Stark shift of thioacetyl fluoride at 80 kV/cm

Treat thioacetyl fluoride (SMILES CC(F)=S) as a rigid rotor with principal axes a, b and c, ignoring nuclear spin. Its calculated dipole (B3LYP/def2-SVPD) is 1.85 D along the a axis and 1.65 D along the b axis. With no angular momentum about the field, a state is a function of the field's direction n = (x, y, z) in the frame (a, b, c). In GHz, with its rounded rotational constants, a coupling of 0.5034 per D·kV/cm and L = −i n×∇ on the unit sphere,

H = 10.2 L_x² + 4.92 L_y² + 3.39 L_z² − 74.5x − 66.5y.

Bound its lowest eigenvalue E, and how well 80 kV/cm orients the dipole. All claims are about this model, not about experiment.

Bounds, including derived ones and any figure marked "at least", are rounded outwards (lower ones down, upper ones up), and the field term's minimum is rounded down. Gaps and percentages come from the printed bounds.

The field term alone gives E ≥ −99.8625. To use the kinetic energy, take Barta's bound E ≥ min Hψ/ψ with ψ = exp(k·n). The linear part of this local energy is (8.31k_x − 74.5)x + (13.59k_y − 66.5)y, when k_z = 0, and the rest is −10.2(n×k)_x² − 4.92(n×k)_y² − 3.39(n×k)_z². Cancelling the linear part, with k ≈ (8.97, 4.89, 0), proves E ≥ −640, worse than before. The better choice k = (2, 1.5, 0) has

Hψ/ψ ≈ −57.88x − 46.115y − 7.628x² + 20.34xy − 13.56y² − 42.63z².

Add 42.64(x² + y² + z² − 1), which is zero, and complete the squares:

35.01(x + 0.2905y − 0.8266)² + 26.13(y − 0.5608)² + 0.01z² − 74.777.

Done in exact fractions, this gives E ≥ −74.78.

From above, k = (2.5, 1.9, 0) has |⟨n⟩| = coth 2|k| − 1/(2|k|) = 0.840775, with |k| = 3.14006, and energy (0.840775/3.14006)(4.155·2.5² + 6.795·1.9² − 74.5·2.5 − 66.5·1.9). Hence E ≤ −70.17.

For a convergent ladder, keep the spherical harmonics up to J, and within the rest replace the field term by its minimum, about −99.8625. That lowers H and leaves only shell J + 1 coupled; higher shells lie above 3.39(J + 2)(J + 3) − 99.8625. At J = 0 the coupled levels solve E = −74.5²/[3(−91.55 − E)] − 66.5²/[3(−86.27 − E)], the rest of shell 1 lies at −84.74, and the bound is the least of all these.

J | lower | Ritz (upper) | gap/|E| | time
0 | −118 | 0 | 168% | 4 ms
1 | −103 | −52 | 72% | 5 ms
2 | −84 | −66 | 26% | 6 ms
3 | −71.8 | −69.8 | 2.8% | 7 ms
4 | −70.51 | −70.39 | 0.17% | 7 ms
5 | −70.4490 | −70.4440 | 0.0071% | 8 ms
6 | −70.44701 | −70.44684 | 0.00024% | 10 ms
7 | −70.446950 | −70.446945 | 7.1×10⁻⁶% | 10 ms

So the exponentials miss E by 6.2% from below and 0.39% from above, and the ladder passes them at J = 3 and J = 4. Second-order perturbation theory, −(74.5²/8.31 + 66.5²/13.59)/3 = −331, is too low by at least 260. Harmonic libration about the field, with quanta 26.02 and 38.08, gives half their sum less 99.8625, or −67.81, too high by at least 2.6. Taken alone, the dipole along a gives [−51.782, −51.781] and the dipole along b gives [−40.356, −40.355]; their sum is too low by at least 21.

E is concave in the field, and its slope against the relative field is −√(74.5² + 66.5²)⟨cos⟩, for the angle between dipole and field. At 79.2 and 80.8 kV/cm it is at least −69.60964 and −71.28508, against at most −70.44694 midway. So (−69.60964 + 70.44694)/0.01 ≤ √(74.5² + 66.5²)⟨cos⟩ ≤ (−70.44694 + 71.28508)/0.01, and for thioacetyl fluoride ⟨cos⟩ lies in [0.83845, 0.83930]. The last Ritz state has ⟨n⟩ = (0.667, 0.513, 0), uncertified, for a dipole along (0.746, 0.666, 0). The next eigenvalue of this H, 8.31 above E without a field, lies in [−41.77054, −41.77043] by the last row's matrices, which is 28.6764 to 28.6766 above it.

Gaps and ratios use the printed bounds unless stated. Intermediate decimals and uncertified values are each rounded from full precision. The comparisons with E use the table's best bounds, which are tighter than the worked exponentials'.